Certifying the spin gap of a C₁₀H₁₀ hydrocarbon with one triangle in the Pariser–Parr–Pople model

The molecule is C₁₀H₁₀, with the SMILES C=CC1=CC1=C(C=C)C=C. Its 10 carbons, numbered in that order, have one π orbital each, and the 10 bonds are 1–2–…–8, 9–10, 3–5 and 6–9. The Hamiltonian is H = −Σ tᵢⱼhᵢⱼ + U Σ nᵢ↑nᵢ↓ + Σ Vᵢⱼ(nᵢ − 1)(nⱼ − 1), where hᵢⱼ = Σσ (c†ᵢσ cⱼσ + h.c.) hops along a bond. The hopping tᵢⱼ is 2.2 eV on 2–3, 3–5, 4–5, 6–7 and 6–9, and 2.6 eV on the other bonds, with U = 11.26 eV. The geometry is idealized as flat, with bonds of 1.4 Å, regular rings, radial bonds from the rings and 120° angles in the chains; 1–2–3–5, 3–5–6–7, 9–6–7–8 and 5–6–9–10 are trans. The last sum has each pair of atoms once. At r Å apart, Vᵢⱼ is Ohno's form U/√(1 + (Ur/14.4)²) rounded to 0.01 eV, which at the shortest distances gives 7.59 eV at 1.40 Å, 5.25 eV at 2.425 Å and 4.81 eV at 2.705 Å.

For 10 π electrons in this finite lattice model, E(S) is the lowest energy with total spin S. Which spin lies lowest, and by how much?

Bounds are rounded outwards (lower ones down, upper ones up). Gaps and percentages come from the rounded numbers.

The Hückel levels are −5.709, −4.015, −2.600, −2.535, −0.494, 1.616, 2.363, 2.600, 3.934 and 4.840 eV, so 10 free electrons close a shell below a gap of 2.110 eV. Atom by atom, the frontier orbitals are (0.23, 0.04, −0.27, −0.30, 0.25, 0.53, −0.09, −0.46, −0.09, −0.46) at −0.494 eV and (0.61, −0.38, −0.44, 0.41, 0.22, −0.11, −0.09, 0.15, −0.09, 0.15) at 1.616 eV. The odd ring on atoms 3, 4 and 5 puts the graph outside Lieb's theorem. The table has the first four of the six possible spins.

S | multiplets | free electrons | E(S) ≤ (Lanczos vector)
0 | 19,404 | −30.71 | −21.846
1 | 29,700 | −28.60 | −20.028
2 | 12,375 | −23.70 | −16.478
3 | 1,925 | −18.50 | −12.744

The trial states suggest Δ = E(1) − E(0) ≈ 1.818 eV, but a positive lower bound on Δ needs a lower bound on E(1) above −21.846 eV. We minimize ⟨H⟩ over moments for which ⟨A†B⟩ is a positive semidefinite matrix, and verify the dual solution in interval arithmetic. The sector enters as ⟨A†Z⟩ = 0 for Z = Σnᵢ − 10 and the total Sᶻ − S and S⁺, which annihilate a multiplet's top state. Rung 0 draws A and B from 1, cᵢσ, nᵢ, nᵢ↑nᵢ↓, cᵢ↑cᵢ↓ and the spins Sᵢ, and each later rung adds a family, all together with adjoints, spin-rotated images and i ↔ j.

rung | added | moments | seconds | E(0) ≥ | E(1) ≥ | Δ ≥ | Δ ≤
0 | – | 335 and 615 | 0.6 | −30.000 | −28.173 | −6.327 | 9.972
1 | nᵢ↓cᵢ↑ on the 10 atoms | 470 and 885 | 0.8 | −25.027 | −23.584 | −1.738 | 4.999
2 | c†ᵢσ cⱼσ′ and cᵢσ cⱼσ′ on the 10 bonds | 1012 and 2341 | 11 | −22.436 | −20.829 | 1.017 | 2.408
3 | Sᶻᵢcⱼ↑ + S⁻ᵢcⱼ↓ on the 10 bonds | 1457 and 3237 | 22 | −22.271 | −20.627 | 1.219 | 2.243

Rung 2 is the first to prove Δ > 0, and the last bracket is 56% as wide as the expected gap. For the other spins, rung 1 without the condition on S⁺ gives E(S) ≥ −20.111 eV for all S ≥ 2. So the ground state is a singlet, and these bounds put every other spin at least 1.219 eV higher. The differences of each rung's two lower bounds, 1.443, 1.607 and 1.644 eV from rung 1 on, are only estimates. At rung 1, a rotation-invariant mixture with only ⟨S²⟩ ≥ 2 has 470 moments and gives E(1) ≥ −25.027 eV, a loss of 1.443 eV. Keeping Sᶻ = 1 but dropping the condition on S⁺ gives −23.584 eV, with no loss at these digits.

Some uncertified moments at rung 3, beside the trial states', are:

moment | S = 0, optimum | S = 0, trial | S = 1, optimum | S = 1, trial
⟨Sᶻ₁⟩ | 0.000 | 0.000 | 0.206 | 0.234
⟨Sᶻ₂⟩ | 0.000 | 0.000 | 0.004 | −0.036
⟨Sᶻ₃⟩ | 0.000 | 0.000 | 0.162 | 0.246
⟨Sᶻ₄⟩ | 0.000 | 0.000 | 0.157 | 0.206
⟨Sᶻ₅⟩ | 0.000 | 0.000 | 0.071 | −0.029
⟨Sᶻ₆⟩ | 0.000 | 0.000 | 0.146 | 0.207
⟨Sᶻ₇⟩ | 0.000 | 0.000 | −0.009 | −0.046
⟨Sᶻ₈⟩ | 0.000 | 0.000 | 0.138 | 0.135
⟨h₁₂⟩ | 1.700 | 1.777 | 1.400 | 1.426
⟨h₂₃⟩ | 0.756 | 0.637 | 1.040 | 1.097
⟨h₃₄⟩ | 1.532 | 1.635 | 0.920 | 0.564
⟨h₃₅⟩ | 0.569 | 0.551 | 0.640 | 0.634
⟨h₄₅⟩ | 0.780 | 0.635 | 1.110 | 1.355
⟨h₅₆⟩ | 1.453 | 1.535 | 1.027 | 0.980
⟨h₆₇⟩ | 0.741 | 0.656 | 0.896 | 0.822
⟨h₆₉⟩ | 0.720 | 0.633 | 0.881 | 0.803
electrons per orbital at −0.494 | 1.802 | 1.805 | 1.085 | 1.049
electrons per orbital at 1.616 | 0.155 | 0.095 | 0.789 | 0.904
electrons per orbital at 2.363 | 0.110 | 0.158 | 0.235 | 0.087
electrons per orbital at 2.600 | 0.063 | 0.059 | 0.065 | 0.073